Is there a bond in the 4fσ state of an electron and the charges 1 and 0.8?

An electron in ℝ³ has H = −½Δ − 1/r_A − 0.8/r_B in atomic units, with A and B fixed R apart. In ξ = (r_A+r_B)/R and η = (r_B−r_A)/R, the level that becomes 4f in the united atom, 4fσ, has axial angular momentum m = 0, no node in ξ and 3 nodes in η. With its energy E(R), does W = E + 0.8/R have a well, or dip under its limit at infinite R?

Bounds are rounded outwards (lower ones down, upper ones up), with the well's depth rounded down and distances after "good to" up. The percentage comes from the printed numbers.

1sσ, 2pσ, 3dσ and 4fσ never cross, so at large R they end at −1/2 (n = 1 on A), −8/25 (n = 1 on B), −1/8 (n = 2 on A) and −2/25 (n = 2 on B), 4fσ with parabolic numbers n₁ = 0, n₂ = 1. There W ≈ −2/25 − 1/(5R) − 15/(4R²) − 75/(8R³) (uncertified), which attracts at long range through the charges 1 and −0.2 of the fragments.

With E = −2p²/R², 2r_Ar_B(H−E) is the sum of X = −∂(ξ²−1)∂ + p²(ξ²−1) − 1.8Rξ on ξ > 1 and Y = −∂(1−η²)∂ + p²(1−η²) − 0.2Rη on |η| < 1. X's lowest eigenvalue α and Y's fourth β grow with p and cancel at the level, so 4fσ lies above a trial energy exactly when α + β > 0 there. On Laguerre and Legendre series, X and Y are diagonal plus a sum of squares. Dropping the squares beyond a cut gives exact floors under α and β, and zeroing the coefficients beyond it gives ceilings.
An uncertified scan of the curve suggests three distances, and their energies the trial value W = −0.101, where p² = 0.4R + 0.0505R²:
R = 15, p² ≈ 17.363: α ≥ −21.26 and β ≥ 21.37, so α + β ≥ 0.11.
R = 20, p² ≈ 28.200: α ≤ −28.07 and β ≤ 28.01, so α + β ≤ −0.06.
R = 25, p² ≈ 41.563: α ≥ −35 and β ≥ 36, so α + β ≥ 1.
So W is under −0.101 at 20 but above it at 15 and 25, and has a minimum between. Shorter cuts at N Laguerre and L Legendre terms show how many that takes:
N | L | W(15) ≥ | W(20) ≤ | W(25) ≥ | well? | time
2 | 5 | −0.1306 | −0.0914 | −0.1543 | undecided | 8 ms
2 | 7 | −0.1034 | −0.1008 | −0.1055 | undecided | 9 ms
2 | 9 | −0.1003 | −0.1013 | −0.0965 | yes | 10 ms
3 | 11 | −0.0999 | −0.1014 | −0.0960 | yes | 9 ms

Closer triples narrow it. W(18) is at least 8.9×10⁻⁵ under W(17) and 0.00044 under W(19). W(17.6) is at least 1.6×10⁻⁵ under W(17.4) and 8.4×10⁻⁶ under W(17.8). W(17.62) is at least 2.3×10⁻⁷ under W(17.6) and 1.0×10⁻⁸ under W(17.64). So a minimum lies within 0.02 of 17.62, where W ≤ −0.1027.

Here are more enclosures along 4fσ. The kinetic energy T, and W's slope, which the virial theorem gives as −(W+T)/R from unrounded values, are uncertified.
R | E | W + 2/25 | T | slope
11 | [−0.1484, −0.1483] | [0.0043, 0.0045] | 0.195 | −0.011
14 | [−0.1539, −0.1538] | [−0.0168, −0.0166] | 0.151 | −0.0039
18 | [−0.1472, −0.1471] | [−0.0228, −0.0226] | 0.0989 | 0.00021
22 | [−0.1357, −0.1356] | [−0.0194, −0.0192] | 0.0741 | 0.0011
28 | [−0.1218, −0.1217] | [−0.0133, −0.0131] | 0.0713 | 0.00078
44 | [−0.1049, −0.1048] | [−0.0068, −0.0066] | 0.0775 | 0.00021
60 | [−0.0978, −0.0977] | [−0.0045, −0.0043] | 0.0788 | 9.4×10⁻⁵

To cover the gaps between these points, note that the product RE falls as R grows, with slope −T. So a floor under E at R keeps W ≥ −0.12 inwards as far as (RE + 0.8)/(−0.12):
E(60) ≥ −0.0978 gives RW ≥ −5.068, good to 43.
E(43) ≥ −0.106 gives RW ≥ −3.758, good to 32.
E(32) ≥ −0.116 gives RW ≥ −2.912, good to 24.3.
E(24.3) ≥ −0.13 gives RW ≥ −2.359, good to 19.7.
E(19.7) ≥ −0.143 gives RW ≥ −2.0171, good to 16.9.
E(16.9) ≥ −0.15 gives RW ≥ −1.735, good to 14.5.
E(14.5) ≥ −0.154 gives RW ≥ −1.433, good to 12.
E(12) ≥ −0.152 gives RW ≥ −1.024, good to 8.6.
E(8.6) ≥ −0.134 gives RW ≥ −0.3524, good to 3.
E(3) ≥ −0.104 gives RW ≥ 0.488, good to 0.
That is 10 steps. W ≥ −0.107 takes 19 steps (0.1 s). W ≥ −0.1033 takes 49 steps (0.3 s).

So the least W for R ≤ 60 is in [−0.1033, −0.1027], a gap of 2.6% of the depth 0.0227 that comes next. 4fσ is bound by at least 0.0227 hartree (0.61 eV) against −2/25. Multiplying both charges by t, at R/t, multiplies E by t² and the repulsion by t³, so it stays bound for t < 1 + 0.0227×17.62/0.8, which is at least 1.49.